Free energy of a mixed-spin Heisenberg cluster on a sawtooth ring of 3 triangles

Quantum spins a, c, e of size 3/2 and b, d, f of size 1/2 have H = ΣJ S·S′ = a·b + a·c + a·e + a·f + b·c + c·d + c·e + d·e + e·f. With ħ and Boltzmann's constant 1, bound F = −T ln Z at T = 2.

Bounds are rounded outwards (lower ones down, upper ones up), and the gaps between them come from the printed numbers.

There are 4³ × 2³ = 512 states. With X = S(S + 1) = 15/4 and 3/4, the means mₙ of Hⁿ over them are m₁ = 0, m₂ = ΣJ²XX′/3 = (6×(3/4)×(15/4) + 3×(15/4)²)/3 = 315/16 and, with four triangles, abc, ace, aef and cde, m₃ = (2/3)ΣΠ(JX) − ΣJ³XX′/6 = (2/3)(3×675/64 + 3375/64) − (945/16)/6 = 1485/32. Exact integer traces give the next ones as 265365/256, 1504395/256, 342279855/4096, 5645949435/8192.

Adding angular momenta, (a·b + a·c + b·c) ≥ −15/4, (a·e + a·f + e·f) ≥ −15/4 and (c·d + c·e + d·e) ≥ −15/4, so H ≥ −45/4. Parallel spins give the ceiling 45/4.

Z/512 is the mean over the spectrum of φ(x) = exp(−(1/2)x), whose derivatives alternate in sign. A Gauss, Radau or Lobatto rule replaces the spectrum by a few weighted nodes with the same first K moments. It fixes none, one or both of those two ends as nodes, and the others are the roots of an orthogonal polynomial. By Hermite's remainder it overestimates Z if it has a node at −45/4, and otherwise underestimates it.
K = 2: Radau gives (7/52) φ(−45/4) + (45/52) φ(7/4) ≈ 37.33 + 0.36, so F ≥ −19.736.
   Radau gives (45/52) φ(−7/4) + (7/52) φ(45/4) ≈ 2.0759 + 0.0005, so F ≤ −13.937.
K = 3: Lobatto gives (25/411) φ(−45/4) + 0.8457 φ(−33/76) + (83/888) φ(45/4) ≈ 16.87 + 1.05 + 0.0003, so F ≥ −18.249.
   Gauss, from the roots of 112x² − 264x − 2205, gives 0.6284 φ((33 − 18√51)/28) + 0.3716 φ((33 + 18√51)/28) ≈ 3.461 + 0.021, so F ≤ −14.971.
K = 4: Radau, from the roots of 1328x² − 6200x − 20773, gives 0.024750 φ(−45/4) + 0.70517 φ(−2.258) + 0.27008 φ(6.927) ≈ 6.862 + 2.181 + 0.008, so F ≥ −16.883.
   Radau, from the roots of 400x² + 592x − 5189, gives 0.4576565 φ(−4.416969) + 0.4908 φ(2.937) + 0.05156 φ(45/4) ≈ 4.1655 + 0.1130 + 0.0002, so F ≤ −15.383.
K = 5: Lobatto, from the roots of 310208x² − 135884x − 4282525, gives 0.010722 φ(−45/4) + 0.54961 φ(−3.5030) + 0.3968 φ(3.941) + 0.04285 φ(45/4) ≈ 2.973 + 3.168 + 0.055 + 0.0002, so F ≥ −16.125.
   Gauss, from the roots of x³ − 4.6693x² − 41.646x + 45.521, gives 0.33254 φ(−5.1449) + 0.5342 φ(1.004) + 0.1333 φ(8.810) ≈ 4.356 + 0.323 + 0.002, so F ≤ −15.563.
K = 6: Radau, from the roots of x³ − 7.15141x² − 30.0574x + 84.3466, gives 0.0052667 φ(−45/4) + 0.43019 φ(−4.3213) + 0.46268 φ(2.078) + 0.10186 φ(9.395) ≈ 1.460 + 3.733 + 0.164 + 0.001, so F ≥ −15.834.
   Radau, from the roots of x³ + 0.80550x² − 33.543x − 25.501, gives 0.22432 φ(−5.8177) + 0.51312 φ(−0.7595) + 0.22982 φ(5.772) + 0.032739 φ(45/4) ≈ 4.113 + 0.750 + 0.013 + 0.0001, so F ≤ −15.645.

Twenty traces took 0.1 s. Gaps are relative to −T ln 512 − F, which is 3.20 at the last row's midpoint, and K = 11 is skipped.
K | F ≥ | F ≤ | gap
6 | −15.834 | −15.645 | 5.9%
7 | −15.712 | −15.666 | 1.4%
8 | −15.689 | −15.675 | 0.44%
9 | −15.6793 | −15.6768 | 0.078%
10 | −15.67816 | −15.67755 | 0.019%
12 | −15.677675 | −15.677655 | 0.00063%
13 | −15.6776595 | −15.6776575 | 6.3×10⁻⁵%
For the lower bound at K = 6, the bond-by-bond floor −75/4 gives −16.479, and the floor −8.53 from a certified diagonalization gives −15.743.

The susceptibility has χT = tr M²e^(−H/T)/Z, with M = ΣSᶻ. The same rules bound that trace, on the spectrum weighted by M², and it is divided by the opposite bound on Z. The mean of M² over all states is ΣX/3 = 9/2, that of M²H is (2/9)ΣJXX′ = 105/8, and higher powers of H give 4155/32, 121275/128, 4901085/512, 184501365/2048. With K = 12:
T | F ≥ | F ≤ | χT ≥ | χT ≤
8 | −51.012 | −51.011 | 3.173 | 3.174
4 | −26.927 | −26.926 | 2.360 | 2.361
2 | −15.678 | −15.677 | 1.528 | 1.529
1 | −10.858 | −10.849 | 0.88 | 0.91
1/2 | −9.65 | −9.02 | 0.12 | 3.05